An electron in a fourfold-symmetric island with 9 facets

In nm, the crystal is cut out by z ≥ 0, x + y ≤ 4 and x + y + z ≤ 6, with their images under x → −x, y → −y and x ↔ y. Bound the lowest eigenvalue λ of the continuum −∇² with hard walls, and the confinement energy 38.1λ/m meV for an effective mass of m = 0.04 electron masses.

Bounds are rounded outwards (lower ones down, upper ones up). Gaps, percentages and energies in meV come from the printed bounds.

facet | copies | corners | area | distance from (0, 0, 2) | copies×area/distance
z = 0 | 1 | (0, −4, 0), (4, 0, 0), (0, 4, 0), (−4, 0, 0) | 32 | 2 | 16
x + y = 4 | 4 | (4, 0, 0), (0, 4, 0), (0, 4, 2), (4, 0, 2) | 8√2 | 2√2 | 16
x + y + z = 6 | 4 | (4, 0, 2), (0, 4, 2), (0, 0, 6) | 8√3 | 4√3/3 | 24

The volume is 64/3 + 128/3 + 128/3 = 320/3, and a ball of that volume has a lower level (Faber–Krahn), so λ ≥ 1.140. A trial state that is constant on scaled copies of the surface gives λ ≤ π²Σ(area/distance)/(3×volume) ≈ π²×56.000/(3×106.67), at most 1.728.

The section at height z has the area S = 32 for 0 ≤ z ≤ 2 and 72 − 24z + 2z² for 2 ≤ z ≤ 6. By Faber–Krahn in the plane it costs at least V = (2.4048255…)²π/S, so the lowest level of −f″ + Vf is a lower bound. With each slab's least V, integrate −f″ + Vf = 1.16f downwards from f(6) = 0:

down to z | largest S | V ≥ | −f′/f
5.6 | 0.3200 | 56.7 | 7.49
5.2 | 1.280 | 14.1 | 3.74
4.8 | 2.880 | 6.30 | 2.46
4.4 | 5.120 | 3.54 | 1.76
4 | 8.000 | 2.27 | 1.31
3.6 | 11.52 | 1.57 | 0.972
3.2 | 15.68 | 1.15 | 0.697
2.8 | 20.48 | 0.887 | 0.457
2.4 | 25.92 | 0.700 | 0.226
2 | 32.00 | 0.567 | −0.018
1.6 | 32.00 | 0.567 | −0.264
1.2 | 32.00 | 0.567 | −0.572
0.8 | 32.00 | 0.567 | −1.07
0.4 | 32.00 | 0.567 | −2.36
0 | 32.00 | 0.567 | −97

With no node, λ ≥ 1.16. Among states even under x → −x and y → −y, Liu's Crouzeix–Raviart bound (10256 faces) puts the first two levels above 1.25 and 2.48. Given the second, Lehmann–Goerisch turns each Ritz upper bound into a lower one, here with polynomials on 34 tetrahedra:

degree | functions | lower | upper | gap/upper | time
2 | 50 | 1.312 | 1.411 | 7.0% | 10 ms
3 | 163 | 1.3622 | 1.3649 | 0.20% | 30 ms
4 | 380 | 1.36351 | 1.36387 | 0.026% | 50 ms
6 | 1262 | 1.363706 | 1.363754 | 0.0035% | 0.3 s

With 1.363706 ≤ λ ≤ 1.363754, the energy is 1298.92 to 1298.98 meV, of which Faber–Krahn proves 84% and the slices 85%. The lowest level that is odd under x → −x lies in [2.4909, 2.4932], by the same method, so it is 1073.6 to 1075.9 meV higher.